Quantum Max Cut on a ring of 9 with one edge capped, with weights

On 10 qubits, hᵢⱼ = (1 − SWAPᵢⱼ)/2 projects on a singlet. Bound the top eigenvalue λ of Σ w hᵢⱼ over the 11 edges:
w = 3 on 1–2, 5–6, 6–7
w = 2 on 1–9, 1–10, 2–3, 2–10, 4–5, 7–8
w = 1 on 3–4, 8–9

Bounds are rounded outwards (lower ones down, upper ones up). Percentages come from the printed bounds, and the share of λ that the matching achieves is rounded down.

Any state's score bounds λ from below. A maximum cut, {1,3,4,6,8,10} | {2,5,7,9}, misses 1–10, 3–4, and scores 20/2 as a product state. Singlets on the matching 1–10, 2–3, 4–5, 6–7, 8–9 leave 1/4 on the other edges, and score 10 + 13/4 = 13.25.

From above, a star of d edges has Σh ≤ (d+1)/2, so the positive parts of 2⟨h⟩ − 1 form a fractional matching. Its dual, yᵢ + yⱼ ≥ w with y = 2 on {1,2,6} and 1 on {4,5,7,8} (0 elsewhere), gives λ ≤ (23 + 10)/2 = 16.5.

Squares of Hermitian operators are nonnegative, and expand by h² = h and {hᵢⱼ, hᵢₖ} = (hᵢⱼ + hᵢₖ − hⱼₖ)/2. Images are under (1 2)(3 9)(4 8)(5 7).
  (5 − 3(h₁,₂ + h₁,₉) − 2h₁,₁₀)² = 25 − 13.5(h₁,₂ + h₁,₉) − 10h₁,₁₀ − 4.5h₂,₉ − 3(h₂,₁₀ + h₉,₁₀), weight 6, 2 images
  (3 − 2(h₄,₅ + h₅,₆))² = 9 − 6(h₄,₅ + h₅,₆) − 2h₄,₆, weight 28, 2 images
  (3 − 2(h₅,₆ + h₆,₇))² = 9 − 6(h₅,₆ + h₆,₇) − 2h₅,₇, weight 14
  (3 − 2(h₁,₉ + h₈,₉))² = 9 − 6(h₁,₉ + h₈,₉) − 2h₁,₈, weight 14, 2 images
  (3 − 2(h₁,₂ + h₁,₁₀ + h₂,₁₀))² = 9 − 6(h₁,₂ + h₁,₁₀ + h₂,₁₀), weight 15
The weighted sum is ≥ 0, with constant 2×6×25 + 2×28×9 + 14×9 + 2×14×9 + 15×9 = 1317. Dropping non-edges, each coefficient of −h should reach 84w:
  1–2: 2×6×13.5 + 15×6 = 252
  1–9, 2–3: 6×13.5 + 14×6 = 165, short by 3 each
  1–10, 2–10: 6×10 + 6×3 + 15×6 = 168
  3–4, 8–9: 14×6 = 84
  4–5, 7–8: 28×6 = 168
  5–6, 6–7: 28×6 + 14×6 = 252
Since h ≤ 1, λ ≤ (1317 + 6)/84 = 15.75.

Diagonalization certifies 14.68193 ≤ λ ≤ 14.68194. Measured from the lower end, the stars are 12% off and these squares 7.3%. At level k of a hierarchy, a semidefinite program finds the best sum of squares of degree-k polynomials in Paulis or swaps:
  Pauli level 1 (25 moments): λ ≤ 20.0551, 37% off
  swap level 1 (351 moments): λ ≤ 14.9592, 1.9% off
  Pauli level 2 (351 moments, 0.2 s): λ ≤ 14.7206, 0.26% off
  swap level 1 plus products of two edges (750 moments, 0.5 s): λ ≤ 14.68195, <0.001% off

Uncertified ⟨h⟩ at swap level 1 (in brackets, the top eigenstate), for one edge of each symmetry class: 0.52 (0.36) on 1–2, 0.79 (0.84) on 1–9, 0.46 (0.52) on 1–10, 0.61 (0.51) on 3–4, 0.73 (0.73) on 4–5, 0.71 (0.70) on 5–6. The relaxation puts 12.145 on the 36 pairs within {1…9}, where a total spin ≥ 1/2 allows (9 − 1)(9 + 3)/8 = 12. That constraint alone gives 14.9400, closing 7% of the gap.

Total spin 5 scores 0. For each lower total spin S, the top eigenvalue, and its bound from swap level 1 with ⟨hS²⟩ = S(S+1)⟨h⟩ imposed:
  S = 4, irrep [9,1], dimension 10 − 1 = 9: x/2 ≈ 5.270, where x⁴ − 21x³ + 140x² − 336x + 236 = 0; bound 5.293
  S = 3, irrep [8,2], dimension 45 − 10 = 35: 10.286; bound 10.319
  S = 2, irrep [7,3], dimension 120 − 45 = 75: 12.739; bound 13.183
  S = 1, irrep [6,4], dimension 210 − 120 = 90: 14.347; bound 14.727
  S = 0, irrep [5,5], dimension 252 − 210 = 42: 14.682; bound 14.870
Only S = 0 and 1 have bounds reaching λ.

By the printed squares alone, the matching achieves 13.25/15.75 ≥ 84.1% of λ.